Bottom of the lowest band, from local energies, in a tetragonal lattice with space group P4₂/ncm

A particle in the infinite continuum has H = −∇² + V, where

V = −0.6 C₁ + C₂
C₁ = sin x sin 2z + sin y sin 2z
C₂ = cos x cos y cos z

The coordinates are the phases bᵢ·r of the cell's reciprocal basis, so ∇² = ∂x² + ∂y² + 0.25∂z², with energies in units of ħ²b₁²/2m. Reciprocal vectors G = (h, j, l) have integer entries, and |G|² = h² + j² + 0.25l². Bound the least energy E₀, which is measured from V's mean.

Bounds are rounded outwards (lower ones down, upper ones up). Percentages come from the printed numbers.

Term by term V ≥ −(0.6×2 + 1×1) = −2.2, and subdividing the cell proves V ≥ v = −1.23. To improve on E₀ ≥ −1.23, write H = (∇ + ∇S)†·(∇ + ∇S) + ε, with S real and periodic. Here ε = V + ∇²S − |∇S|² is the local energy of exp(−S). The first term is nonnegative and annihilates exp(−S), so min ε ≤ E₀ ≤ max ε (Barta).

Build S from C₁ and C₂. Each symmetrized wave C below has −∇²C = tC, so its coefficient in ∇Cᵢ·∇Cⱼ is that in CᵢCⱼ times (tᵢ + tⱼ − t)/2.

wave | t | size at most
C₁ | 2 | 2
C₂ | 2.25 | 1
C₃ = cos 2z | 1 | 1
C₄ = sin x sin y | 2 | 1
C₅ = cos 2x + cos 2y | 4 | 2
C₆ = cos 4z | 4 | 1
C₇ = cos 2x cos 2z + cos 2y cos 2z | 5 | 2
C₈ = sin 2x cos y sin z + cos x sin 2y sin z | 5.25 | 2
C₉ = sin x sin y cos 4z | 6 | 1
C₁₀ = sin 2x cos y sin 3z + cos x sin 2y sin 3z | 7.25 | 2
C₁₁ = cos 2x cos 2y | 8 | 1
C₁₂ = cos 2x cos 4z + cos 2y cos 4z | 8 | 2
C₁₃ = cos 2x cos 2y cos 2z | 9 | 1

C₁² = 1/2 + C₄ − (1/4) C₅ − (1/2) C₆ − C₉ + (1/4) C₁₂, so |∇C₁|² = 1 + C₄ + C₉ − (1/2) C₁₂
C₁C₂ = (1/4) C₈ + (1/4) C₁₀, so ∇C₁·∇C₂ = −(1/8) C₈ − (3/8) C₁₀
C₂² = 1/8 + (1/8) C₃ + (1/8) C₅ + (1/8) C₇ + (1/8) C₁₁ + (1/8) C₁₃, so |∇C₂|² = 9/32 + (7/32) C₃ + (1/32) C₅ − (1/32) C₇ − (7/32) C₁₁ − (9/32) C₁₃

For S = s₁C₁ + s₂C₂, ε has mean −s₁² − 0.28125 s₂², and its terms include C₁ times −0.6 − 2 s₁ and C₂ times 1 − 2.25 s₂.

The coefficients −0.3 and 4/9 would make ∇²S cancel V. Tuned for a term-by-term estimate, S = −0.3 C₁ + 0.44 C₂ gives
ε = −0.14445 + 0.01 C₂ − 0.04235 C₃ − 0.09 C₄ − 0.00605 C₅ + 0.00605 C₇ − 0.033 C₈ − 0.09 C₉ − 0.099 C₁₀ + 0.04235 C₁₁ + 0.045 C₁₂ + 0.05445 C₁₃.
The waves add up to at most 0.7074 in size, so E₀ ≥ −0.852.

Tuned for the true minimum, S = −0.25 C₁ + 0.36 C₂ gives
ε = −0.09895 − 0.1 C₁ + 0.19 C₂ − 0.02835 C₃ − 0.0625 C₄ − 0.00405 C₅ + 0.00405 C₇ − 0.0225 C₈ − 0.0625 C₉ − 0.0675 C₁₀ + 0.02835 C₁₁ + 0.03125 C₁₂ + 0.03645 C₁₃.
Subdivision proves −0.299 ≤ ε ≤ 0.21 everywhere.

Since min ε is concave in S, it can be maximized numerically, and then proved by subdivision. The listed waves join S in order of their terms' sizes in the last ε above. The shortfall is measured from the upper end of −0.14455 ≤ E₀ ≤ −0.14454, which Ritz's method and a Schur complement give in 678 fully symmetric functions (the ground state is positive, so it has that symmetry).

waves in S | rounded coefficients of C₁, C₂ | E₀ ≥ | relative shortfall | time
C₁ and C₂ | −0.25, 0.36 | −0.295 | 104% | 0.4 s
+ C₄, C₁₀ | −0.27, 0.39 | −0.255 | 76% | 0.8 s
+ C₈, C₉, C₁₂ | −0.28, 0.38 | −0.246 | 70% | 1.7 s
+ C₃, C₅, C₆, C₇, C₁₁, C₁₃ | −0.29, 0.42 | −0.177 | 22% | 0.8 s
+ 13 more from the previous row's ε | −0.29, 0.44 | −0.1536 | 6.3% | 1.2 s

Add one wave to C₁ and C₂ and optimize again, for six of the eleven others. C₄ with a rounded coefficient of −0.053 gives E₀ ≥ −0.276 (removing 13% of the shortfall). C₈, C₉, C₁₀, C₁₂ and C₁₃ each remove little or nothing.

Second-order perturbation theory gives −0.6²×(1/2)/2 − 1²×(1/8)/2.25 ≈ −0.145556, which is provably too low, by about 0.70% of |E₀|.